Magnetization steps of spins 3/2 on a ring of 3 diamonds

All 9 sites have spin s = 3/2. H = Σ J Sᵢ·Sⱼ over 15 bonds:
J = 1 on 1–2, 1–3, 1–8, 1–9, 2–3, 2–4, 3–4, 4–5, 4–6, 5–6, 5–7, 6–7, 7–8, 7–9, 8–9
Bound the lowest energy E(S) of each total spin. With M the total Sᶻ, which M are provably the ground state's in H − hM?

Bounds on E(S) are rounded outwards (lower ones down, upper ones up). Gaps, steps and percentages come from the printed numbers.

The polarized state has E(27/2) = 15×2.25 = 33.75. A magnon Σ uᵢS⁻ᵢ lowers this by ε if εuᵢ = Σⱼ J sⱼ(uᵢ − uⱼ). Here Σⱼ J sⱼ is 6 on {1,4,7} and 4.5 on {2,3,5,6,8,9}, which leads to ε(ε − 6)³(ε − 9)(ε² − 9ε + 27/2)² = 0. The largest ε is 9. With each spin split into 2s spins 1/2, magnons are bosons whose hard cores and SᶻSᶻ repulsion (J > 0) only raise the energy, so E(27/2 − k) ≥ 33.75 − 9k, and ε is the saturation field. A mode with this ε has u = 2 on {1,4,7} and −1 on {2,3,5,6,8,9}.

For S = 9/2, split H − 1.5M into solvable pieces, whose minima add up to a lower bound. S(A) sums the spins on the sites A, and a ⊗ b → c gives the sizes of two spins and of their sum. M′ is a piece's own M:
  0.5 S₁·S(2,3,8,9) is least at 3/2 ⊗ 6 → 9/2: 0.5×(−10.5) = −5.25; likewise S₄·S(2,3,5,6) and S₇·S(5,6,8,9)
  0.25 S(1,2,3)² − 0.75M′ is least at spin 1/2: 0.25×0.75 − 0.75×(1/2) = −0.1875; likewise S(1,8,9)², S(2,3,4)², S(4,5,6)², S(5,6,7)² and S(7,8,9)²
Bonds in several pieces get their full J: 2×0.5 = 1 on 1–2, 2–3 (and bonds equivalent by symmetry). The pieces' fields total 2×0.75 = 1.5 on every site. Subtract the squares' s(s+1) terms, 16.875. The sum is −3×5.25 − 6×0.1875 − 16.875 = −33.75, so at M = S, E(S) ≥ −33.75 + 1.5S.

A moment bound minimizes ⟨H⟩ requiring only ⟨O†O⟩ ≥ 0 for spin polynomials O of a given degree (at degree 3, scalars and vectors on connected sites), and that S² acts as S(S+1) in the moments used. From degree 2 it also uses two facts about a sector's lowest state: ⟨[H, Sᵢ·Sⱼ×Sₖ]⟩ = 0, and ⟨[O, [H, O]]⟩ ≥ 0 for O = Σ c Sᵢ·Sⱼ. At S = 9/2 the sizes are 5 (<0.1 s), 52 (<0.1 s) and 192 (0.1 s) moments. Certified bounds on E(S), with the pieces retuned for each S:
S | multiplets | magnons ≥ | pieces ≥ | degree 1 ≥ | degree 2 ≥ | degree 3 ≥ | trial ≤
25/2 | 8 | 24.750 | 24.750 | 11.249 | 24.593 | 24.749 | 24.750
23/2 | 36 | 15.750 | 15.750 | 2.916 | 16.105 | 16.321 | 16.339
21/2 | 120 | 6.750 | 6.750 | −4.751 | 8.289 | 8.531 | 8.560
19/2 | 321 | −2.250 | −0.250 | −11.751 | 1.144 | 1.389 | 1.423
17/2 | 720 | −11.250 | −7.250 | −18.084 | −5.327 | −5.098 | −5.062
15/2 | 1392 | −20.250 | −14.250 | −23.751 | −11.121 | −10.923 | −10.888
13/2 | 2352 | −29.250 | −19.250 | −28.751 | −16.236 | −16.080 | −16.051
11/2 | 3501 | −38.250 | −24.250 | −33.084 | −20.670 | −20.563 | −20.542
9/2 | 4600 | −47.250 | −27.000 | −33.634 | −24.385 | −24.357 | −24.354
7/2 | 5300 | −56.250 | −28.500 | −33.186 | −24.727 | −24.657 | −24.318
5/2 | 5256 | −65.250 | −30.000 | −32.395 | −24.695 | −24.619 | −24.275
3/2 | 4269 | −74.250 | −31.500 | −31.251 | −24.317 | −24.240 | −24.234
1/2 | 2400 | −83.250 | −31.500 | −29.678 | −23.583 | −23.517 | −23.170

Relative to the spectrum's width, about 33.75 + 24.354 = 58.104, the worst gaps to the trial energies are 103% for magnons (at S = 1/2), 14% for pieces (at S = 1/2), 23% for degree 1 (at S = 25/2), 0.72% for degree 2 (at S = 5/2) and 0.60% for degree 3 (at S = 1/2).

M = S is lowest wherever its trial energy − hS is below the lower bound − hS′ of every other spin S′. That proves these steps below saturation:
  M = 9/2 between h = −24.354 + 24.657 = 0.303 and −20.563 + 24.354 = 3.791
  M = 11/2 between h = −20.542 + 24.357 = 3.815 and −16.08 + 20.542 = 4.462
  M = 13/2 between h = −16.051 + 20.563 = 4.512 and −10.923 + 16.051 = 5.128
  M = 15/2 between h = −10.888 + 16.08 = 5.192 and −5.098 + 10.888 = 5.79
  M = 17/2 between h = −5.062 + 10.923 = 5.861 and 1.389 + 5.062 = 6.451
  M = 19/2 between h = 1.423 + 5.098 = 6.521 and 8.531 − 1.423 = 7.108
  M = 21/2 between h = 8.56 − 1.389 = 7.171 and 16.321 − 8.56 = 7.761
  M = 23/2 between h = 16.339 − 8.531 = 7.808 and 24.75 − 16.339 = 8.411
  M = 25/2 between h = 24.75 − 16.321 = 8.429 and 33.75 − 24.75 = 9
The widest of these, at 1/3 of the full M, spans 39% of the saturation field. With the upper and lower bounds swapped, the same test shows that S = 1/2 and 3/2 are never lowest at any h ≥ 0. The table leaves M = 5/2 and 7/2 undecided.